A strict-correlation bound on the ground state of three electrons hopping on 10 sites in a row

A finite lattice model has three spin-½ electrons, at most two per site. The sites are at A 0, B 1, C 2, D 3, E 4, F 5, G 6, H 7, J 8, K 9. The Coulomb pair energy 100/r is rounded to w = 100, 50, 33, 25, 20, 17, 14, 13, 11 at distances r = 1, 2, 3, 4, 5, 6, 7, 8, 9. A pair on one site has w = 200. With n_i counting the particles on site i, the Hamiltonian is Ĥ = T + W, where W is the total repulsion and T hops with amplitude −t = −10 along the bonds AB, BC, CD, DE, EF, FG, GH, HJ, JK. E₀ is its lowest eigenvalue.

Bounds are rounded outwards (lower ones down, upper ones up). Gaps come from the printed numbers.

The pair energies are
    A   B   C   D   E   F   G   H   J   K
A 200 100  50  33  25  20  17  14  13  11
B     200 100  50  33  25  20  17  14  13
C         200 100  50  33  25  20  17  14
D             200 100  50  33  25  20  17
E                 200 100  50  33  25  20
F                     200 100  50  33  25
G                         200 100  50  33
H                             200 100  50
J                                 200 100
K                                     200

Upper bounds. Without hopping, a best configuration (list of occupied sites) is AEK, with repulsion 25 + 11 + 20 = 56, so E₀ ≤ 56. A trial vector from diagonalizing 450 states of least |S_z| gives E₀ ≤ 25.03, with ⟨n⟩ = A 0.60, B 0.35, C 0.05, D 0.11, E 0.39, F 0.39, G 0.11, H 0.05, J 0.35, K 0.60. Gaps are relative to the 30.97 that hopping gains.

Lower bounds. For any potential u, Ĥ = (T + Σ u_i n_i) + (W − Σ u_i n_i). The first part describes free fermions, and is at least the sum of its lowest filled levels, which are rounded down here. The second is classical, and is at least its minimum over the 210 configurations.
1. Take u = 0. The filled levels sum to −2·19.19 − 16.83 = −55.21. The classical minimum is 56, at AEK (tied with AFK). So E₀ ≥ 0.79 (gap 78%).
2. Take the mean field of the trial occupations, Σ_{j≠i} w_ij ⟨n_j⟩ + 100⟨n_i⟩, rounded and shifted: u = (1, 13, 0, 3, 15, 15, 3, 0, 13, 1). The filled levels sum to −2·13.76 − 12.90 = −40.42. The classical minimum is 72 − 41 = 31, at BEJ (tied with BFJ). So E₀ ≥ −9.42 (gap 111%).
3. Maximize over u, which is Kohn–Sham theory with the strictly correlated functional, and round: u = (0, 9, 15, 11, 8, 8, 11, 15, 9, 0). The filled levels sum to −2·9.73 − 8.54 = −28.00. The classical minimum is 72 − 26 = 46, at ADH (tied with ADJ, AEJ, BEJ, BFJ, BFK, BGK and CGK). So E₀ ≥ 18.00 (gap 23%).

Before u is rounded, mixtures of the free ground states and of the classical minima share one density, A 0.45, B 0.37, C 0.18, D 0.20, E 0.30, F 0.30, G 0.20, H 0.18, J 0.37, K 0.45 (uncertified). The determinant of the filled levels is itself a trial state, with energy at most 84.2, which is worse than not hopping at all. The gap of 7.03 has two sources: the trial vector lies 4.19 above step 3's sum of levels and 2.84 above its classical minimum. Eight of the vector's likeliest configurations are
configuration | repulsion W | Σu | W − Σu above its minimum | probability
AEK | 25 + 11 + 20 = 56 | 8 | 2 | 0.135
AFK | 20 + 11 + 25 = 56 | 8 | 2 | 0.135
AEJ | 25 + 13 + 25 = 63 | 17 | 0 | 0.094
BFK | 25 + 13 + 25 = 63 | 17 | 0 | 0.094
AFJ | 20 + 13 + 33 = 66 | 17 | 3 | 0.071
BEK | 33 + 13 + 20 = 66 | 17 | 3 | 0.071
BEJ | 33 + 14 + 25 = 72 | 26 | 0 | 0.050
BFJ | 25 + 14 + 33 = 72 | 26 | 0 | 0.050

Changing the hopping, with u optimized anew and each gap relative to that hopping's gain:
t | E₀ ≥, with u = 0 | E₀ ≥, best u | E₀ ≤ | gap
2 | 44.9 | 52.104 | 52.529 | 12%
5 | 28.3 | 41.43 | 43.78 | 19%
10 | 0.7 | 18.00 | 25.03 | 23%
20 | −54.5 | −33.50 | −18.03 | 21%
50 | −220.1 | −193.05 | −161.71 | 14%
200 | −1048.1 | −1012.79 | −958.84 | 5.3%